Stability against breakup of a negative biexciton with hole mass 1.5 and electron mass 1

Five point charges move in continuous three-dimensional space, with H = Σ pᵢ²/2mᵢ + Σᵢ<ⱼ qᵢqⱼ/rᵢⱼ and ħ = 1. Particles 1 to 5 have charges +1, +1, −1, −1, −1 and masses 1.5, 1.5, 1, 1, 1. E is the bottom of the spectrum, at zero total momentum. No exclusion principle is imposed, as if identical particles were bosons or all had different internal states. Labels such as 13 name groups of particles. Is there a bound state, and by how much?

All bounds are rounded outwards (lower ones down, upper ones up). Percentages come from the printed numbers and, except the first trial function's, are rounded down.

By the HVZ theorem the continuum starts at the lowest breakup into two fragments. A trial energy proves binding only against lower bounds on those. A fragment with no attraction counts as 0, and a pair with attraction −g/r and ν = 1/mᵢ + 1/mⱼ has −g²/(2ν). Triples are bounded below by a verified local energy (Barta) or by their pairs, and quadruples by a splitting into triples or by H₂'s clamped-nuclei curve. Upper bounds come from Gaussians or from their own breakups. Rounded outwards:
13, 14, 15, 23, 24, 25: g = 1, ν = 5/3, energy −0.3
123, 124, 125: [−0.31745, −0.31588], at least 5.2% below its pair 13
134, 135, 145, 234, 235, 245: [−0.31559, −0.31367], at least 4.5% below its pair 13
1234, 1235, 1245: [−0.68404, −0.62026]
1345, 2345: [−0.45074, −0.31367]

The breakups, up to symmetry, are:
fragments | their charges | energy
1234 + 5 | 0, −1 | [−0.68404, −0.62026]
134 + 25 | −1, 0 | [−0.61559, −0.61367]
123 + 45 | +1, −2 | [−0.31745, −0.31588]
1345 + 2 | −2, +1 | [−0.45074, −0.31367]
345 + 12 | −3, +2 | 0
The lowest is 1234 + 5.

A first trial function is exp(−Σ aᵢⱼrᵢⱼ²), with a₁₃ = a₁₄ = a₁₅ = a₂₃ = a₂₄ = a₂₅ = 0.028 and the rest zero. Its kinetic energy is (3/2)Σaν ≈ (3/2)(6 × 0.028 × 5/3) ≈ 0.420. Each ⟨1/r⟩ is √(8/(πΩ)), where Ω is the pair's resistance in a network of conductances aᵢⱼ: Ω₁₂ = 23.81, Ω₁₃ = Ω₁₄ = Ω₁₅ = Ω₂₃ = Ω₂₄ = Ω₂₅ = 23.81, Ω₃₄ = Ω₃₅ = Ω₄₅ = 35.71. The potential energy is 0.3270 − 6 × 0.3270 + 3 × 0.2670 ≈ −0.834. The total, about −0.414, is 39% short of −0.68404.

Sums of such Gaussians, symmetrized and with every aᵢⱼ locally optimized as a random search adds terms, under a growing cap on their widths, give in ball arithmetic the upper bounds U. Margins are relative, and rounded down.
Gaussians | U | margin below −0.68404 | below −0.62026 (no proof) | seconds
1 | −0.586 | −14.4% | −5.53% | 0.04
4 | −0.647 | −5.42% | 4.31% | 0.2
12 | −0.664 | −2.93% | 7.05% | 0.8
35 | −0.66826 | −2.31% | 7.73% | 2.6
100 | −0.66890 | −2.22% | 7.84% | 10
300 | −0.66897 | −2.21% | 7.85% | 68

The best U is 0.049 below the fragments' own upper bound, but two upper bounds prove nothing. Binding stays unproved until 1234 + 5 can be shown to lie above −0.66897. A separate splitting of H into triples gives E ≥ −1.0507, so the binding energy is at most 0.431.

In the last trial state (⟨1/r⟩ is rounded so as to raise the energy, and ⟨r⟩ is uncertified):
pairs | qᵢqⱼ | ⟨1/r⟩ | ⟨r⟩ | ⟨r⟩ of the pair alone
12 | +1 | 0.28926 | 4.42 | –
13, 14, 15, 23, 24, 25 | −1 | 0.38766 | 4.15 | 2.50
34, 35, 45 | +1 | 0.23293 | 5.57 | –